Effective mass along ∇x from the ground state's density, in a hexagonal lattice with plane group p6mm

In the infinite continuum, H = −∇² + (∇²√ρ)/√ρ has ground state √ρ, where

ρ = 1 − 0.15 C₁ + 0.2 C₂
C₁ = cos 2x + cos 2y + cos(2x − 2y)
C₂ = cos(3x − 2y) + cos(3x − y) + cos(2x − 3y) + cos(2x + y) + cos(x − 3y) + cos(x + 2y)

The coordinates are the phases of the reciprocal basis vectors, in which ∇² = ∂x² + ∂x∂y + ∂y². For small k along ∇x the lowest band is φ|k|². Bound φ = m/m*, which is also a mean-field condensate's superfluid fraction at this density.

Bounds are rounded outwards (lower ones down, upper ones up). Percentages come from the printed numbers.

For periodic u, the state √ρ exp(iκ(x + u)) has energy κ²J, where J = ⟨ρ|∇(x + u)|²⟩ is a mean over the cell. The best u is exact to order κ², so φ = min J. Subdividing the cell proves 0.14 ≤ ρ ≤ 1.88, so φ ≥ 0.14. By Cauchy–Schwarz, any conserved current also gives a lower bound. A uniform one gives φ ≥ 1/⟨1/ρ⟩ ≥ 0.81. At fixed x, ρ averages to 1 − 0.15 cos 2x, so the best u(x) gives the harmonic mean of that, φ ≤ 0.989.

Any u has a residual r = ∇·ρ∇(x + u), and correcting it would lower J by exactly ⟨r (−∇·ρ∇)⁻¹ r⟩. Replacing ρ there by its extremes puts the minimum between J − R/0.14 and J − R/1.88, where R = ⟨r (−∇²)⁻¹ r⟩. These 27 waves are needed, with −∇²f = tf:

wave | t | mean square
f₁ = sin 2x | 4 | 1/2
f₂ = sin 2y + sin(2x − 2y) | 4 | 1
f₃ = sin(3x − y) + sin(2x + y) | 7 | 1
f₄ = sin(3x − 2y) + sin(x + 2y) | 7 | 1
f₅ = sin(2x − 3y) − sin(x − 3y) | 7 | 1
f₆ = sin x | 1 | 1/2
f₇ = sin y + sin(x − y) | 1 | 1
f₈ = sin(2x − y) + sin(x + y) | 3 | 1
f₉ = sin 3x | 9 | 1/2
f₁₀ = sin 3y + sin(3x − 3y) | 9 | 1
f₁₁ = sin(4x − 2y) + sin(2x + 2y) | 12 | 1
f₁₂ = sin(4x − y) + sin(3x + y) | 13 | 1
f₁₃ = sin(4x − 3y) + sin(x + 3y) | 13 | 1
f₁₄ = sin(3x − 4y) − sin(x − 4y) | 13 | 1
f₁₅ = sin 4x | 16 | 1/2
f₁₆ = sin 4y + sin(4x − 4y) | 16 | 1
f₁₇ = sin(5x − 2y) + sin(3x + 2y) | 19 | 1
f₁₈ = sin(5x − 3y) + sin(2x + 3y) | 19 | 1
f₁₉ = sin(3x − 5y) − sin(2x − 5y) | 19 | 1
f₂₀ = sin(5x − y) + sin(4x + y) | 21 | 1
f₂₁ = sin(5x − 4y) + sin(x + 4y) | 21 | 1
f₂₂ = sin(4x − 5y) − sin(x − 5y) | 21 | 1
f₂₃ = sin 5x | 25 | 1/2
f₂₄ = sin 5y + sin(5x − 5y) | 25 | 1
f₂₅ = sin(6x − 3y) + sin(3x + 3y) | 27 | 1
f₂₆ = sin(6x − 2y) + sin(4x + 2y) | 28 | 1
f₂₇ = sin(6x − 4y) + sin(2x + 4y) | 28 | 1

∇x·∇C₁ = −2 f₁ − f₂ and ∇x·∇C₂ = −2.5 f₃ − 2 f₄ − 0.5 f₅. So u = 0 has r = 0.3 f₁ + 0.15 f₂ − 0.5 f₃ − 0.4 f₄ − 0.1 f₅ and R = 0.3²×(1/2)/4 + 0.15²×1/4 + 0.5²×1/7 + 0.4²×1/7 + 0.1²×1/7 ≈ 0.07688, giving 0.450 ≤ φ ≤ 0.960, which gains nothing from below. Next vary u in f₁, f₂, f₃ and f₄.

−∇·(C₁∇f₁) = f₂ + 3 f₁₁ + 4 f₁₅
−∇·(C₂∇f₁) = (1/2) f₇ + (3/2) f₁₀ + (5/2) f₁₃ + 4 f₁₇ + (9/2) f₂₀
−∇·(C₁∇f₂) = 2 f₁ − f₂ + 3 f₁₁ + 4 f₁₆
−∇·(C₂∇f₂) = f₆ − (1/2) f₇ + 3 f₉ − (3/2) f₁₀ + (5/2) f₁₂ − (5/2) f₁₄ + 4 f₁₈ + 4 f₁₉ + (9/2) f₂₁ + (9/2) f₂₂
−∇·(C₁∇f₃) = f₇ + (3/2) f₈ + 3 f₁₀ + 4 f₁₂ + (11/2) f₁₈ + 6 f₂₀
−∇·(C₂∇f₃) = (7/4) f₄ + (7/4) f₅ + (1/4) f₇ + 3 f₁₁ + 4 f₁₆ + (21/4) f₂₀ + (21/4) f₂₁ + (25/2) f₂₃ + (27/4) f₂₅ + 7 f₂₆
−∇·(C₁∇f₄) = 2 f₆ + 6 f₉ + 4 f₁₄ + (11/2) f₁₇ + 6 f₂₁
−∇·(C₂∇f₄) = (7/4) f₃ − (7/4) f₅ − (1/4) f₇ + (3/4) f₈ + 8 f₁₅ + (21/4) f₂₀ + (21/4) f₂₂ + (25/4) f₂₄ + (27/4) f₂₅ + 7 f₂₇

With coefficients c₁, c₂, c₃ and c₄, J = 1 − 0.3 c₁ − 0.3 c₂ + c₃ + 0.8 c₄ + 2 c₁² − 0.3 c₁c₂ + 4.15 c₂² + 7 c₃² + 0.7 c₃c₄ + 7 c₄². Near its minimum, u = 0.078 f₁ + 0.039 f₂ − 0.069 f₃ − 0.054 f₄ has J ≈ 0.9266 and
r = −0.0003 f₁ − 0.00015 f₂ + 0.0019 f₃ + 0.00215 f₄ − 0.09475 f₅ − 0.024 f₆ − 0.0135 f₇ − 0.007425 f₈ − 0.072 f₉ − 0.04275 f₁₀ + 0.09405 f₁₁ − 0.0609 f₁₂ − 0.039 f₁₃ − 0.0129 f₁₄ + 0.1332 f₁₅ + 0.0786 f₁₆ − 0.10695 f₁₇ − 0.088125 f₁₈ − 0.0312 f₁₉ − 0.00315 f₂₀ − 0.01125 f₂₁ + 0.0216 f₂₂ + 0.1725 f₂₃ + 0.0675 f₂₄ + 0.16605 f₂₅ + 0.0966 f₂₆ + 0.0756 f₂₇.
Then R ≈ 0.00778 (its largest parts being 16% from f₅, 13% from f₂₅ and 9.5% from f₁₁), so 0.871 ≤ φ ≤ 0.923. The best u has the symmetry of ∇x·∇ρ, and all such waves up to a cutoff give:

symmetrized waves in u | J ≤ | φ ≥ | φ ≤ | width/(1 − φ) | time
8 with t ≤ 7 | 0.925 | 0.880 | 0.922 | 51% | 5 ms
19 with t ≤ 19 | 0.921 | 0.901 | 0.919 | 22% | 1 ms
42 with t ≤ 43 | 0.9174 | 0.9153 | 0.9173 | 2.4% | 1 ms
94 with t ≤ 100 | 0.916989 | 0.916881 | 0.916981 | 0.12% | 1 ms
207 with t ≤ 223 | 0.9169603 | 0.9169574 | 0.9169601 | 0.0033% | 7 ms
435 with t ≤ 471 | 0.91695946 | 0.91695942 | 0.91695946 | 4.8×10⁻⁵% | 22 ms

So 1.09056075 ≤ m*/m ≤ 1.09056081. Second order in ρ − 1 gives 1 − 0.07688, which is provably too high, by about 7.4% of 1 − φ.

Changing the modulation gives:

ρ | second order | certified φ
1 − 0.075 C₁ + 0.1 C₂ | 0.9808 | [0.9806, 0.9807]
1 + 0.075 C₁ − 0.1 C₂ | 0.9808 | [0.9799, 0.9800]
1 + 0.2 C₂ | 0.9400 | [0.9386, 0.9387]
1 − 0.15 C₁ | 0.9831 | [0.9820, 0.9821]